33 particles with the Coulomb repulsion 1/r in a periodic 2D cell

33 identical classical particles lie in a periodic cell of area 33, which is a √3 : 2 rectangle. They and their images interact by v(r) = 1/r, in a uniform neutralizing background. Enclose e₀, the least value of the energy per particle e.

Bounds, including those on the frustration, are rounded outwards (lower ones down, upper ones up) after allowing for numerical error, which can move even a round value. Gaps come from the printed bounds.

The edges are 5.346, 6.173, and the wave exp(2πik·x) with indices (n₁ n₂) has k² = q/114.315, where q = 4n₁² + 3n₂². Take Ewald's split v = s + w with s = erfc(√π r)/r, and let a hat denote the Fourier transform. Then e = b + ½ Σ s(r) + ½ Σ m ŵ(k). The first sum is over a particle's partners and images, averaged over particles, and the second over k ≠ 0, with m = |Σ exp(2πik·x)|²/1089. The constant is b = [−ŝ(0) − w(0)]/2 = −2. Both sums are nonnegative, so e₀ ≥ −2.0001.

A Bravais lattice fits if its reciprocal basis has integer indices with determinant ±33. The best found are:
basis | q | first three r (partners) | ½ Σ s | ½ Σ m ŵ | e, at most
(5 2) (4 −5) | 112, 139 | 0.99 (2), 1.103 (2), 1.149 (2) | 0.0219 | 0.0219 | −1.9562
(3 5) (3 −6) | 111, 144 | 0.985 (2), 1.122 (2), 1.134 (2) | 0.02204 | 0.02204 | −1.9559
(1 6) (5 −3) | 112, 127 | 0.99 (2), 1.054 (2), 1.223 (2) | 0.0229 | 0.0229 | −1.9542
(5 −1) (3 6) | 103, 144 | 0.949 (2), 1.122 (2), 1.194 (2) | 0.0250 | 0.0250 | −1.9500
None of 304 numerical descents beats the first.

Following Delsarte and Yudin, move a function g(x) = Σ g_k cos(2πk·x)/33 from the first sum to the second. Both stay nonnegative if g lies below s summed over images and g_k ≥ −ŵ(k), and the bound rises by [g₀ − g(0)]/2. Linear programs find g, and Taylor bounds on boxes prove the inequality. Gaps are relative to the 0.0438 between b and the upper bound. Unused waves have g_k = 0, so their ½ Σ m ŵ is dropped, which is listed for the best trial on the same scale. The relaxed (dual) optimum can give an unused wave an impossible m ≤ −0.002, and the first with k² < 5.5 is named.
q up to | waves | lower bound | gap | dropped | violated | seconds
36 | 32 | −1.9968 | 93% | 50% | m(3 1) = −0.31 | 0.08
76 | 70 | −1.9837 | 63% | 50% | m(1 5) = −0.25 | 0.3
127 | 118 | −1.9750 | 43% | 20% | m(2 7) = −0.12 | 0.3
256 | 234 | −1.9600 | 8.7% | under 0.1% | m(2 9) = −0.18 | 0.7
379 | 344 | −1.9595 | 7.5% | under 0.1% | m(6 9) = −0.0068 | 0.7
576 | 522 | −1.9595 | 7.5% | under 0.1% | m(12 1) = −0.027 | 1.5
So −1.9595 ≤ e₀ ≤ −1.9562.

Some waves of the best certificate, with m averaged over those related by symmetry (uncertified; 0 means zero within the solvers' tolerance):
indices | number | q | k | ŵ | ŵ + g_k | m, relaxed | m, trial
(0 1) | 2 | 3 | 0.162 | 4.23 | 4.24 | 0 | 0
(1 0) | 2 | 4 | 0.187 | 3.42 | 3.43 | 0 | 0
(1 1) | 4 | 7 | 0.247 | 2.16 | 2.17 | 0 | 0
(5 0) | 2 | 100 | 0.935 | 0.0204 | 0.0017 | 0 | 0
(5 1) | 4 | 103 | 0.949 | 0.0183 | 0.0010 | 0 | 0
(0 6) | 2 | 108 | 0.972 | 0.0153 | 0 | 0.0097 | 0
(3 5) | 4 | 111 | 0.985 | 0.0137 | 0 | 0.013 | 0
(1 6) | 4 | 112 | 0.990 | 0.0132 | 6.9×10⁻⁵ | 0 | 0
(4 4) | 4 | 112 | 0.990 | 0.0132 | 0 | 0.034 | 0
(5 2) | 4 | 112 | 0.990 | 0.0132 | 0 | 0.081 | 0.50
(2 6) | 4 | 124 | 1.041 | 0.00868 | 0 | 0.36 | 0
(5 3) | 4 | 127 | 1.054 | 0.00782 | 0 | 0.22 | 0
(4 5) | 4 | 139 | 1.103 | 0.00518 | 0 | 0.32 | 0.50
(3 6) | 4 | 144 | 1.122 | 0.00437 | 0 | 0.014 | 0
(6 0) | 2 | 144 | 1.122 | 0.00437 | 0 | 0.10 | 0
(0 7) | 2 | 147 | 1.134 | 0.00395 | 0 | 0.17 | 0
(6 1) | 4 | 147 | 1.134 | 0.00395 | 0 | 0.23 | 0
(5 4) | 4 | 148 | 1.138 | 0.00382 | 0 | 0.037 | 0
(1 7) | 4 | 151 | 1.149 | 0.00345 | 0 | 0.081 | 0.50
(6 2) | 4 | 156 | 1.168 | 0.00292 | 0.00069 | 0 | 0
(9 3) | 4 | 351 | 1.752 | 6.40×10⁻⁶ | 0.00022 | 0 | 0.50
Over all waves, and from unrounded values, the trial's ½ Σ (ŵ + g_k) m is 8% of the gap, with 7% from (9 3), and its pairs' s − g is the rest.

The infinite triangular crystal has e = −1.96052. This cell provably frustrates it, by between 0.0010 and 0.0044 per particle.